A waveguide of width 3 with two bulges

x | 0 | 6 | 8 | 9 | 15 | 16 | 19 | 21
ceiling | 3 | 2 | 2 | 3 | 4 | 3 | 4 | 3
floor | 0 | 1 | 1 | 0 | −1 | 0 | −1 | 0

Two hard walls run straight between these heights, and level beyond them. Bound the eigenvalues λₙ of −∇² below the continuum.

Bounds are rounded outwards (lower ones down, upper ones up), and all levels with the potential V are rounded down. Gaps and percentages come from the printed numbers.

The continuum's edge is π²/9 = 1.096623. A cross-section of width w costs at least V = π²/w², so the lowest level of −f″ + Vf is a lower bound. Trial states f(x) times the local transverse ground state instead see W = V + (π²(a² + ab + b²)/3 + (a − b)²/4)/w², where a and b are the floor's and ceiling's slopes. So every level of −f″ + Wf is an upper bound (Born–Huang).

x | w | a, b | Ww²
0 to 6 | 3 to 1 | 1/6, −1/6 | 109π²/108 + 1/36 = 9.989
6 to 8 | 1 | 0, 0 | π² = 9.870
8 to 9 | 1 to 3 | −1, 1 | 4π²/3 + 1 = 14.16
9 to 15 | 3 to 5 | −1/6, 1/6 | 109π²/108 + 1/36 = 9.989
15 to 16 | 5 to 3 | 1, −1 | 4π²/3 + 1 = 14.16
16 to 19 | 3 to 5 | −1/3, 1/3 | 28π²/27 + 1/9 = 10.35
19 to 21 | 5 to 3 | 1/2, −1/2 | 13π²/12 + 1/4 = 10.94

At the energy edge − κ², the solution that decays on the left starts with f′/f = κ. By Sturm, a level lies lower exactly if f has a node or ends with f′/f < −κ. In unit steps, integrate with each step's least V at κ = 0.75, and with its largest W at κ = 0.54. The integration carries unrounded values.

to x | w there | least V | f′/f | largest W | f′/f
1 | 8/3 | 1.097 | 0.750 | 1.405 | 0.718
2 | 7/3 | 1.388 | 0.894 | 1.835 | 0.970
3 | 2 | 1.813 | 1.104 | 2.497 | 1.273
4 | 5/3 | 2.467 | 1.371 | 3.596 | 1.655
5 | 4/3 | 3.553 | 1.725 | 5.619 | 2.186
6 | 1 | 5.552 | 2.233 | 9.989 | 3.028
7 | 1 | 9.870 | 3.053 | 9.870 | 3.011
8 | 1 | 9.870 | 3.055 | 9.870 | 3.011
9 | 3 | 1.097 | 0.984 | 14.159 | 3.654
10 | 10/3 | 0.888 | 0.692 | 1.110 | 0.909
11 | 11/3 | 0.734 | 0.533 | 0.899 | 0.532
12 | 4 | 0.617 | 0.404 | 0.743 | 0.303
13 | 13/3 | 0.526 | 0.281 | 0.624 | 0.084
14 | 14/3 | 0.453 | 0.154 | 0.532 | −0.199
15 | 5 | 0.395 | 0.007 | 0.459 | −0.764
16 | 3 | 0.395 | −0.139 | 1.573 | −0.378
17 | 11/3 | 0.734 | 0.056 | 1.150 | −0.103
18 | 13/3 | 0.526 | 0.045 | 0.770 | −0.155
19 | 5 | 0.395 | −0.096 | 0.551 | −0.522
20 | 4 | 0.395 | −0.270 | 0.684 | −1.420
21 | 3 | 0.617 | −0.257 | 1.216 | node

The first ends above −0.75 with no node, so no level is below 0.5341. The second has a node, so λ₁ ≤ 0.8051. These and finer steps give these levels, where with V only the first is a bound:

step | levels with V | with W
1 | 0.5468, 0.7102, 0.9966 | 0.8024, 0.9409
1/4 | 0.6140, 0.7602, 1.0750 | 0.7125, 0.8386
1/32 | 0.6360, 0.7782, 1.096197 | 0.6887, 0.8155

Cutting off a lead 1.5 widths down with a Robin wall of coefficient κ leaves a tail that costs at least its threshold minus κ². So λₙ is at least the smaller of that and the cut region's n-th level, which finite elements bound by Lehmann–Goerisch. The same functions, with tails that decay at the rate κ, give upper bounds. Binding is the edge minus the upper bound.

n | κ | lower | upper | binding/edge | gap/binding
1 | 0.653 | 0.670077 | 0.670081 | 38.9% | 0.00094%
2 | 0.5413 | 0.803481 | 0.803483 | 26.7% | 0.00068%

Neumann cuts at x = 0 and 21 leave level 3 at or above 1.140, so exactly two levels lie below the edge. Of the binding energies of the first two, in steps of 1/32, V gives 108% and 109%, and W gives 96% and 96%. The stepped V also has one spurious level.